Particular solutions in a notched hexagon

The vertices are A(0, 0), B(5, 2), C(6, 0), D(7, 2), E(5, 4) and F(1, 4), anticlockwise. Enclose the lowest eigenvalues of the continuum −∇² with hard walls.

Bounds are rounded outwards (lower ones down, upper ones up), and the relative error ε is rounded up.

In polar coordinates about a corner, with θ = 0 on the next side and continuous across the polygon, write [ν] = J_ν(1.3r) sin νθ. If ν is a multiple of 180°/angle, this vanishes on both adjacent sides. The sum u of the terms below solves −∇²u = 1.3²u exactly, and is fitted to be small on the walls. Every fit starts from an accurate finite-element estimate of the level.

corner | angle | terms | r, θ at (2.5, 2.5) | value there
A | 54.16° | 0.89[3.323] | 3.536, 23.2° | 0.366
B | 265.24° | 0.35[0.679] − 0.81[1.357] + 0.78[2.036] − 0.21[2.715] + 0.48[3.393] + 0.64[4.072] + 0.83[4.750] | 2.550, 232.1° | 0.723
C | 53.13° | 0.86[3.388] | 4.301, 81.0° | −0.281
D | 108.43° | 1.21[1.660] − 0.8[3.320] | 4.528, 38.7° | −0.486
E | 135° | 0.12[4/3] + 0.79[8/3] − 0.61[4] | 2.915, 31.0° | 0.240
F | 104.04° | 0.96[1.730] + 0.56[3.460] | 2.121, 59.0° | 0.434

side | u at its midpoint, corner by corner | proved bound on its size along the side
AB | −0.118 − 0.344 + 0.212 + 0.285 = 0.035 | 0.038
BC | 0.0730 + 0.5624 − 0.4437 − 0.1956 = −0.0039 | 0.016
CD | 0.1733 + 0.1001 − 0.4438 + 0.1626 = −0.0078 | 0.020
DE | −0.067 − 0.128 + 0.320 − 0.131 = −0.006 | 0.024
EF | 0.069 + 0.354 − 0.050 − 0.367 = 0.006 | 0.030
FA | −0.065 + 0.088 + 0.269 − 0.286 = 0.006 | 0.036

On the disc of radius 1.35 about (2.5, 2.5), the angular mean of u is 0.996 J₀(1.3r), whose square integrates to 0.996²π×1.35²(J₀² + J₁²), with J₀ = 0.366 and J₁ = 0.580 at the rim. So ‖u‖ ≥ 1.63. Then ε = (wall maximum)√area/‖u‖ ≤ 0.038√17/1.63 ≤ 0.097, and Moler–Payne puts a level between 1.3²/(1 ± ε), in [1.54, 1.88]. It is λ₁, since finite elements prove λ₂ ≥ 2.92. Longer sums, with the wavenumber refitted, give:

terms | relative error ε | lower | upper | time
24 | 0.016 | 1.691 | 1.747 | 0.2 s
32 | 0.0012 | 1.7170 | 1.7212 | 0.2 s
40 | 6.4×10⁻⁵ | 1.71896 | 1.71919 | 0.3 s
48 | 1.5×10⁻⁵ | 1.719050 | 1.719103 | 0.3 s

With one corner left out and all 40 terms placed at the others, ε is 0.31 without B (ν = 0.679), 0.016 without E (ν = 4/3), 0.0066 without F (ν = 1.730), 0.00044 without D (ν = 1.660), 0.00036 without C (ν = 3.388) and 0.00014 without A (ν = 3.323).

Higher levels are enclosed in the same way, and numbered by finite-element bounds on their neighbours.

level | the one before ≤ | the next ≥ | ε, 48 terms | enclosure
2 | 1.72 | 4.29 | 5.7×10⁻⁵ | 2.96203 to 2.96238
3 | 2.97 | 5.09 | 0.00023 | 4.3791 to 4.3812
4 | 4.39 | 5.71 | 0.00019 | 5.1842 to 5.1862